Weighted clusters for the spin-1/2 Heisenberg model on a 1/4-depleted body-centred cubic lattice, J = (1, 0.5, 0.6, 1)

Spins 1/2 sit on an infinite body-centred cubic lattice with 1/4 of its sites removed. Its 3D cell has six sites (A1 to A4, B1, B2), and A3(0,1,0) is A3 shifted by (0,1,0) cells. Each cell's 18 bonds form four symmetry classes:
class 1, J₁ = 1: A1–A3(0,1,0), A1–A3(1,1,0), A2–A4(0,0,1), A2–A4(1,0,1) (making chains)
class 2, J₂ = 0.5: A1–A2, A1–A2(1,0,0), A3–A4, A3–A4(1,0,0) (making chains)
class 3, J₃ = 0.6: B1–B2, B1–B2(1,0,0) (making chains)
class 4, J₄ = 1: A1–B2, A1–B2(1,0,0), A2–B1, A2–B1(−1,0,0), A3–B1, A3–B1(−1,0,0), A4–B2, A4–B2(−1,0,0) (making one-dimensional strands)
H = Σ J Sᵢ·Sⱼ counts each bond once, with ħ = 1. Bound the ground-state energy per site, e.

Bounds are rounded outwards (lower ones down, upper ones up). Unless stated otherwise, gaps and percentages come from the printed numbers.

Let c₁, c₂, c₃, c₄ be the means of ⟨S·S⟩ over each class. Then e = (2/3)c₁ + (1/3)c₂ + 0.2 c₃ + (4/3)c₄. Adding angular momenta shows 4c₄ ≥ −3/2 on a four-arm star (B1, A2, A3, A2(1,0,0), A3(1,0,0)), 2c₁ + 2c₄ ≥ −3/2 on a four-arm star (A1, B2, A3(0,1,0), B2(1,0,0), A3(1,1,0)), 2c₁ + 2c₂ + 2c₄ ≥ −2 on a six-arm star (A1, A2, B2, A2(1,0,0), A3(0,1,0), B2(1,0,0), A3(1,1,0)) and 2c₃ + 4c₄ ≥ −2 on a six-arm star (B1, A2, A3, B2, A2(1,0,0), A3(1,0,0), B2(1,0,0)). Multiplying by 1/15, 1/6, 1/6 and 0.1 and summing gives e ≥ −0.8834.

Any state bounds e from above. These repeat a unit along the given cell vectors, perhaps with commuting or disjoint gates on top, so that interval arithmetic can evaluate them on the infinite lattice.
optimized unit | repeated by | e ≤
six unentangled spins | (1,0,0) (0,1,0) (0,0,1) | −0.6333
six spins with 18 commuting gates exp(−iθSᶻSᶻ), one a bond, in local axes | (1,0,0) (0,1,0) (0,0,1) | −0.7569
one 16-site and one 8-site cluster | (2,1,0) (2,−1,0) (1,0,1) | −0.7198
one 16-site and one 8-site cluster joined by five 4-site gates | (2,1,0) (2,−1,0) (1,0,1) | −0.7542

For Anderson's cluster bound, spread one cell's total couplings, 4 for c₁, 2 for c₂, 1.2 for c₃ and 8 for c₄, over the matching terms in a cluster, to make an operator W. Averaged over its symmetry copies, ⟨W⟩ = 6e in the ground state, so e ≥ λ/6 for its lowest eigenvalue λ. The weights can be tuned, and other terms added with weights that cancel over equivalent places, since neither changes that average. These are six of 47 clusters tried with tuned weights, each the best trade-off of bound and simplicity in its size range, except V, picked as a weaker contrast:
I, a square with three of its 14 neighbours: A1, A2, B1, B2(1,0,0), A2(1,0,0), A4(1,0,1), B1(1,0,0)
II, A1 with its six neighbours and two further sites: A1, A2, A2(1,0,0), B1, A4(1,0,1), B2, B2(1,0,0), A3(0,1,0), A3(1,1,0)
III, a square with seven of its 13 neighbours: A1, B2, B1, B2(1,0,0), A4(1,0,0), A2, A2(1,0,0), A3, A3(1,0,0), A3(0,1,0), A3(1,1,0)
IV, a class-4 square with nine of its 15 neighbours: A1, B2, A4(1,0,0), B2(1,0,0), B1, A2, A3, A2(1,0,0), A3(1,0,0), A2(0,0,−1), A3(0,1,0), A2(1,0,−1), A3(1,1,0)
V, B1 with its six neighbours and six further sites: B1, B2, B2(1,0,0), A1, A4(1,0,0), B1(1,0,0), B1(−1,0,0), A2, A3, A2(1,0,0), A3(1,0,0), A1(0,−1,0), A4(1,0,1)
VI, a class-4 square with nine of its 15 neighbours and two further sites: A1, B2, A4(1,0,0), B2(1,0,0), B1, A2, A3, A2(1,0,0), A3(1,0,0), A1(0,−1,0), A4(1,0,1), A2(0,0,−1), A3(0,1,0), A2(1,0,−1), A3(1,1,0)

The table has certified lower bounds on e, with the number of free weights in brackets. The gap is from a row's best bound to the best trial state's energy, relative to that energy's magnitude, 0.7569.
cluster | sites | bonds by class | equal weights | tuned weights | added pair terms | added four-site terms | gap | seconds
I | 7 | 2+2+2+4 | −1.0423 | −0.9677 (6) | −0.9663 (8) | −0.9662 (18) | 28% | 0.1
II | 9 | 4+2+2+4 | −0.9502 | −0.8944 (2) | −0.8810 (7) | −0.8810 (25) | 16% | 0.3
III | 11 | 2+4+2+8 | −0.8950 | −0.8547 (4) | −0.8386 (12) | −0.8384 (110) | 11% | 6
IV | 13 | 4+4+2+8 | −0.8481 | −0.8468 (1) | −0.8281 (4) | not run | 9.4% | 0.6
V | 13 | 4+4+4+12 | −0.9296 | −0.8974 (3) | −0.8938 (7) | not run | 18% | 0.7
VI | 15 | 8+4+2+8 | −0.8707 | −0.8451 (2) | −0.8225 (11) | not run | 8.7% | 11
On VI, tuned weights close 22% of the gap from −0.8707 and added pair terms 20%. The 11 sites of III beat the 13 of V by 0.0554.

Number the sites of IV from 1 to 13. Each row's terms share its weight evenly.
for | terms | equal weight | mean in a ground state of that W | tuned weight
c₁ | 1–11, 1–13, 3–10, 3–12 | 4 | −0.375 | 4
c₂ | 1–6, 1–8, 3–7, 3–9 | 2 | −0.255 | 2
c₃ | 2–5, 4–5 | 1.2 | −0.259 | 1.2
c₄ | 1–2, 1–4, 2–3, 3–4 | 4 | −0.335 | 4.7
c₄ | 5–6, 5–7, 5–8, 5–9 | 4 | −0.357 | 3.3
Equal weights let c₄ be −0.357 on 5–6 but −0.335 on the equivalent 1–2. Tuning gives these two terms the weights 0.83 and 1.2, and both means become −0.353 in a mixture of the tuned W's lowest states. For total Sᶻ = 3/2, 5/2, 7/2, 9/2, 11/2, W's lowest levels are −5.0805, −5.0805, −5.0805, −2.7205, 0.1768, and no other sector goes below the least of them. With these rounded weights, interval Cholesky factorization proves W ≥ −5.0805, so e ≥ −0.8468.

That optimum still tells apart operators that the lattice makes equivalent. Added terms equalize the sets (a) and (b) in turn, each the best of up to four tried, using two of the three further free weights.
set | added terms | mean just before its turn | weight
(a) | S·S on 1–5, 3–5 | 0.194 | −2.42
(a) | S·S on 2–6, 2–7, 4–8, 4–9 | 0.230 | 2.42
(b) | S·S on 1–3 | 0.199 | −1.05
(b) | S·S on 6–7, 8–9 | 0.246 | 1.05
The five earlier weights are now 4, 2, 1.2, 3.34, 4.66. With this rounding, W ≥ −4.9684, so e ≥ −0.8281, a gain of 0.0187. With unrounded weights, the two steps bring 65% and 35% of the gain.

The best lower bound is the table's entry for VI with added pair terms, whose certificate isn't printed. So −0.8225 ≤ e ≤ −0.7569, which is 0.1236 to 0.1892 below the unentangled state's −0.6333. Quantum Monte Carlo on 960 sites at temperature 1/40 gives an uncertified −0.7764 ± 0.0001, 70% of the way from the lower bound to the upper.
uncertified mean | optimum of cluster VI | best trial state | difference × coefficient in e
c₁ | −0.3515 | −0.3135 | 0.0253
c₂ | −0.2623 | −0.2488 | 0.0045
c₃ | −0.2648 | −0.2567 | 0.0016
c₄ | −0.3358 | −0.3102 | 0.0341
The last column adds up to 0.0655, which differs from cluster VI's gap of 0.0656 owing to rounding.

Retuning cluster IV, without added terms, at other values of J₄ gives these bounds, beside its uncertified means:
J₄ | e ≥ | c₁ | c₂ | c₃ | c₄
0.25 | −0.5438 | −0.44 | −0.27 | −0.46 | −0.21
0.5 | −0.6285 | −0.40 | −0.27 | −0.39 | −0.29
0.75 | −0.7324 | −0.37 | −0.26 | −0.32 | −0.33
1.25 | −0.9662 | −0.35 | −0.25 | −0.23 | −0.36
1.5 | −1.0880 | −0.35 | −0.24 | −0.21 | −0.37
2 | −1.3344 | −0.34 | −0.23 | −0.19 | −0.37
Used as a trial state at another J₄, the original ground state has energy e + ((4/3)c₄)(J₄ − 1), which can't be below that row's bound. Since e ≤ −0.7569, J₄ = 2 gives c₄ ≥ (−1.3344 + 0.7569)/(4/3) ≥ −0.434 and J₄ = 0.25 gives c₄ ≤ (−0.5438 + 0.7569)/(−1) ≤ −0.213.